Weighted clusters for the mixed-spin (1, 1/2) XXZ model on a modulated simple cubic lattice, J = (−0.5, −1, 0.3), Δ = 0.5

Spins 1 (A sites) and 1/2 (B sites) sit on an infinite simple cubic lattice with a periodic pattern of couplings. Its 3D cell has four sites (A1, A2, B1, B2), and B2(1,−1,−1) is B2 shifted by (1,−1,−1) cells. Each cell's twelve bonds form three symmetry classes:
class 1, J₁ = −0.5: A1–B1, A1–B2(1,−1,−1), A2–B1, A2–B2 (making chains)
class 2, J₂ = −1: A1–B1(1,0,0), A1–B2(0,−1,−1), A2–B1(1,0,0), A2–B2(−1,0,0) (making chains)
class 3, J₃ = 0.3: A1–B1(1,−1,0), A1–B2(0,0,−1), A2–B1(0,1,0), A2–B2(0,−1,0) (making chains)
H = Σ J (SˣᵢSˣⱼ + SʸᵢSʸⱼ + Δ SᶻᵢSᶻⱼ) counts each bond once, with Δ = 0.5 and ħ = 1. Bound the ground-state energy per site, e.

Bounds are rounded outwards (lower ones down, upper ones up), and the levels in the term-by-term sum down. Unless stated otherwise, gaps and percentages come from the printed numbers.

Let t₁, t₂, t₃ be the means of ⟨SˣSˣ + SʸSʸ⟩ over each class and z₁, z₂, z₃ those of ⟨SᶻSᶻ⟩ over each class. Then e = −0.5 t₁ − t₂ + 0.3 t₃ − 0.25 z₁ − 0.5 z₂ + 0.15 z₃. One bond splits by its total Sᶻ, with levels 0.0625 ± √(33/256), −0.125 in class 1; 0.125 ± √0.515625, −0.25 in class 2; −0.0375 ± √(297/6400), 0.075 in class 3. Term by term, e ≥ −0.2966 − 0.5931 − 0.253 = −1.1427.

Any state bounds e from above. These repeat a unit along the given cell vectors, perhaps with commuting or disjoint gates on top, so that interval arithmetic can evaluate them on the infinite lattice.
optimized unit | repeated by | e ≤
eight unentangled spins | (1,0,0) (1,−2,0) (0,1,−1) | −0.9 + 10⁻⁶
eight spins with 24 commuting gates exp(−iθSᶻSᶻ), one a bond, in local axes | (1,0,0) (1,−2,0) (0,1,−1) | −0.9137
two 12-site clusters | (2,−2,0) (1,1,−1) (0,1,1) | −0.9074
two 12-site clusters joined by two 4-site and three 3-site gates | (2,−2,0) (1,1,−1) (0,1,1) | −0.9094

For Anderson's cluster bound, spread one cell's total couplings, −2 for t₁, −4 for t₂, 1.2 for t₃, −1 for z₁, −2 for z₂ and 0.6 for z₃, over the matching terms in a cluster, to make an operator W. Averaged over its symmetry copies, ⟨W⟩ = 4e in the ground state, so e ≥ λ/4 for its lowest eigenvalue λ. The weights can be tuned, and other terms added with weights that cancel over equivalent places, since neither changes that average. These are five of 38 clusters tried with tuned weights, each the best trade-off of bound and simplicity in its size range, except IV, picked as a weaker contrast:
I, a square with one of its 16 neighbours: A1, B1, A2(0,−1,0), B1(1,−1,0), A1(−1,0,0)
II, a class-1 bond with five of its ten neighbours: A1, B1, A1(−1,0,0), B2(0,−1,−1), A2(0,−1,0), B1(1,−1,0), B1(1,0,0)
III, a class-1 bond with seven of its ten neighbours: A1, B1, A1(−1,0,0), B2(0,−1,−1), A2(0,−1,0), B1(1,−1,0), A2, B1(1,0,0), A1(−1,1,0)
IV, a square with four of its 16 neighbours and one further site: A1, B1, A2, B1(1,0,0), A1(−1,0,0), A2(−1,0,0), B1(−1,0,0), B1(0,1,0), B1(1,−1,0)
V, a square with eight of its 16 neighbours: A1, B1, A2, B1(1,0,0), A1(0,1,0), A2(1,−1,0), B1(0,1,0), B1(1,−1,0), B2(0,−1,0), B2(0,0,−1), B2(−1,0,0), B2(0,−1,−1)

The table has certified lower bounds on e, with the number of free weights in brackets. The gap is from a row's best bound to the best trial state's energy, relative to that energy's magnitude, 0.9137.
cluster | sites | bonds by class | equal weights | tuned weights | added one- and two-site terms | added three-site terms | gap | seconds
I | 5 | 1+2+2 | −1.0006 | −0.9932 (4) | −0.9919 (9) | −0.9918 (13) | 8.5% | 0.3
II | 7 | 2+4+2 | −0.9856 | −0.9773 (10) | −0.9742 (19) | −0.9742 (37) | 6.6% | 2
III | 9 | 3+5+3 | −0.9635 | −0.9544 (16) | −0.9534 (37) | −0.9534 (101) | 4.3% | 20
IV | 9 | 4+4+2 | −0.9996 | −0.9839 (4) | −0.9742 (12) | −0.9741 (18) | 6.6% | 2
V | 12 | 4+6+6 | −0.9656 | −0.9521 (10) | −0.9508 (19) | not run | 4.1% | 18
On V, tuned weights close 26% of the gap from −0.9656 and added one- and two-site terms 2.5%.

Number the sites of V from 1 to 12. Each row's terms share its weight evenly.
for | terms | equal weight | mean in a ground state of that W | tuned weight
t₁ | 1–2, 2–3 | −1 | 0.550 | −2
t₁ | 5–7, 6–8 | −1 | 0.593 | 0
t₂ | 1–4, 3–4 | −4/3 | 0.536 | −3.7
t₂ | 1–12, 3–11 | −4/3 | 0.596 | −0.4
t₂ | 5–10, 6–9 | −4/3 | 0.613 | 0.1
t₃ | 1–8, 3–7 | 0.4 | −0.529 | 0.2
t₃ | 1–10, 3–9 | 0.4 | −0.514 | 0.2
t₃ | 4–5, 4–6 | 0.4 | −0.515 | 0.8
z₁ | 1–2, 2–3 | −0.5 | −0.059 | −1.1
z₁ | 5–7, 6–8 | −0.5 | −0.102 | 0.1
z₂ | 1–4, 3–4 | −2/3 | −0.048 | −2.3
z₂ | 1–12, 3–11 | −2/3 | −0.101 | 0.1
z₂ | 5–10, 6–9 | −2/3 | −0.120 | 0.2
z₃ | 1–8, 3–7 | 0.2 | −0.058 | 0.2
z₃ | 1–10, 3–9 | 0.2 | −0.051 | 0.1
z₃ | 4–5, 4–6 | 0.2 | −0.043 | 0.3
Equal weights let t₂ be 0.536 on 1–4 but 0.613 on the equivalent 5–10. Tuning gives these two terms the weights −1.9 and 0.050, and both means become 0.551 in a mixture of the tuned W's lowest states. For total Sᶻ = 0, 1, 2, 3, 4, W's lowest levels are −3.8098, −3.7948, −3.7431, −3.6446, −3.4870, and no other sector goes below the least of them. With these rounded weights, interval Cholesky factorization proves W ≥ −3.8099, so e ≥ −0.9525. The table's −0.9521 comes from a separate certificate, with the weights tuned to seven decimals.

That optimum still tells apart operators that the lattice makes equivalent. Added terms equalize the sets (a), (b) and (c) in turn, each the best of up to four tried, using five of the nine further free weights.
set | added terms | mean just before its turn | weight
(a) | SˣSˣ + SʸSʸ on 4–9, 4–10 | −0.250 | 0.17
(a) | SˣSˣ + SʸSʸ on 7–11, 8–12 | −0.268 | −0.17
(b) | Sᶻ₂Sᶻ₇, Sᶻ₂Sᶻ₈ | −0.012 | −1.153
(b) | Sᶻ₄Sᶻ₇, Sᶻ₄Sᶻ₈ | −0.005 | 0.626
(b) | Sᶻ₉Sᶻ₁₁, Sᶻ₁₀Sᶻ₁₂ | −0.021 | 0.527
(c) | SˣSˣ + SʸSʸ on 2–7, 2–8 | −0.251 | 1.068
(c) | SˣSˣ + SʸSʸ on 4–7, 4–8 | −0.254 | −0.344
(c) | SˣSˣ + SʸSʸ on 9–11, 10–12 | −0.256 | −0.724
The 16 earlier weights are now −1.946, −0.054, −2.974, −1.054, 0.028, 0.111, 0.49, 0.599, −1.021, 0.021, −1.404, −0.66, 0.064, 0.23, −0.12, 0.49. With this rounding, W ≥ −3.8034, so e ≥ −0.9509, a gain of 0.0016. With unrounded weights, the three steps bring 30.5%, 27.5% and 42.0% of the gain. The table's −0.9508 comes from a separate certificate, with all 19 free weights tuned to seven decimals.

The best lower bound is the table's entry for V with added one- and two-site terms, whose certificate isn't printed. So −0.9508 ≤ e ≤ −0.9137, which is 0.0137 to 0.0508 below the unentangled state's −0.9. Quantum Monte Carlo on 1024 sites at temperature 1/20 gives an uncertified −0.9176 ± 0.0005, 89% of the way from the lower bound to the upper.
uncertified mean | optimum of cluster V | best trial state | difference × coefficient in e
t₁ | 0.5551 | 0.5043 | 0.0254
t₂ | 0.5500 | 0.5214 | 0.0286
t₃ | −0.5328 | −0.5142 | 0.0056
z₁ | −0.0591 | −0.0127 | −0.0116
z₂ | −0.0565 | −0.0284 | −0.0141
z₃ | −0.0423 | −0.0219 | 0.0031
The last column adds up to 0.0370, which differs from cluster V's gap of 0.0371 owing to rounding.

Retuning cluster III, without added terms, at other values of Δ gives these bounds, beside some of its uncertified means:
Δ | e ≥ | z₁ | z₂ | z₃
−0.1 | −1.0100 | −0.06 | −0.10 | −0.02
0.1 | −0.9875 | −0.05 | −0.09 | −0.03
0.3 | −0.9688 | −0.04 | −0.07 | −0.04
0.7 | −0.9436 | −0.02 | −0.05 | −0.06
0.9 | −0.9375 | −0.01 | −0.02 | −0.08
1.3 | −1.1829 | 0.49 | 0.49 | −0.49
Used as a trial state at another Δ, the original ground state has energy e + (−0.5 z₁ − z₂ + 0.3 z₃)(Δ − 0.5), which can't be below that row's bound. Since e ≤ −0.9137, Δ = 0.9 gives −0.5 z₁ − z₂ + 0.3 z₃ ≥ (−0.9375 + 0.9137)/0.4 ≥ −0.060 and Δ = −0.1 gives −0.5 z₁ − z₂ + 0.3 z₃ ≤ (−1.0100 + 0.9137)/(−0.6) ≤ 0.161.